Euler–Rayleigh sums for a finite-range well in three dimensions

(a) A particle in three dimensions has H = p² − λv, with ħ = 1, v = r³ for r < 1 and v = 0 beyond. Enclose the coupling λ₁ above which it has a negative level. Also bound the next such coupling λ₂ with the same symmetry.
(b) As in (a), with v = r⁴ in place of r³.

Bounds are rounded outwards (lower ones down, upper ones up). Gaps and percentages come from the rounded numbers as printed.

(a) The lowest state f is radial. Here ∇²f = f″ + 2f′/r, with weight r². At zero energy f ∝ 1/r outside, so f′(1) = −f(1). The regular solution of −∇²f = λvf is Σ(−λ)ᵏfₖ, with f₀ = 1, and each rⁿ in vfₖ puts rⁿ⁺²/((n + 2)(n + 3)) into fₖ₊₁. With cₖ = fₖ(1) + fₖ′(1), Σ(−λ)ᵏcₖ is entire of order ½ and equals Π(1 − λ/λⱼ). Newton's identities give sₖ = Σλⱼ⁻ᵏ, and sₖ^(−1/k) < λ₁ < sₖ₋₁/sₖ.

Order 1:
  f₁ = r⁵/30
  c₁ = 1/5
  s₁ = c₁ = 1/5
so λ₁ ≥ 5.

Order 2:
  f₂ = r¹⁰/3300
  c₂ = 1/300
  s₂ = c₁s₁ − 2c₂ = 1/25 − 1/150 = 1/30
so λ₁ ≥ 5.4772 and λ₁ ≤ 6.

Order 3:
  f₃ = r¹⁵/792000
  c₃ = 1/49500
  s₃ = c₁s₂ − c₂s₁ + 3c₃ = 1/150 − 1/1500 + 1/16500 = 1/165
so λ₁ ≥ 5.4848 and λ₁ ≤ 5.5.

Order 4:
  f₄ = r²⁰/332640000
  c₄ = 1/15840000
  s₄ = c₁s₃ − c₂s₂ + c₃s₁ − 4c₄ = 1/825 − 1/9000 + 1/247500 − 1/3960000 = 7/6336
so λ₁ ≥ 5.4850334 and λ₁ ≤ 5.4857143.

So 5.4850334 ≤ λ₁ ≤ 5.4857143, a gap of 0.012% of λ₁ itself. Numerically (uncertified) λ₁ ≈ 5.48504204. On the same scale the lower bounds 5.0000000, 5.4772000, 5.4848000 and 5.4850334 miss it by 8.8%, 0.14%, 0.0044% and 0.00016%, and the upper bounds 6.0000000, 5.5000000 and 5.4857143 by 9.4%, 0.27% and 0.012%.

Removing the first term from s₂, which works best, gives λ₂ ≥ (1/30 − 1/5.4857143²)^(−1/2) ≥ 98.4, against about 110.0 (uncertified).

(b) Order 1:
  f₁ = r⁶/42
  c₁ = 1/6
  s₁ = c₁ = 1/6
so λ₁ ≥ 6.

Order 2:
  f₂ = r¹²/6552
  c₂ = 1/504
  s₂ = c₁s₁ − 2c₂ = 1/36 − 1/252 = 1/42
so λ₁ ≥ 6.4807 and λ₁ ≤ 7.

Order 3:
  f₃ = r¹⁸/2240784
  c₃ = 1/117936
  s₃ = c₁s₂ − c₂s₁ + 3c₃ = 1/252 − 1/3024 + 1/39312 = 1/273
so λ₁ ≥ 6.48715 and λ₁ ≤ 6.5.

Order 4:
  f₄ = r²⁴/1344470400
  c₄ = 1/53778816
  s₄ = c₁s₃ − c₂s₂ + c₃s₁ − 4c₄ = 1/1638 − 1/21168 + 1/707616 − 1/13444704 = 41/72618
so λ₁ ≥ 6.4873168 and λ₁ ≤ 6.4878049.

So 6.4873168 ≤ λ₁ ≤ 6.4878049, a gap of 0.0075% of λ₁ itself. Numerically (uncertified) λ₁ ≈ 6.48732197. On the same scale the lower bounds 6.0000000, 6.4807000, 6.4871500 and 6.4873168 miss it by 7.5%, 0.10%, 0.0027% and under 0.0001%, and the upper bounds 7.0000000, 6.5000000 and 6.4878049 by 7.9%, 0.20% and 0.0074%.

Removing the first term from s₂, which works best, gives λ₂ ≥ (1/42 − 1/6.4878049²)^(−1/2) ≥ 138.9, against about 154.0 (uncertified).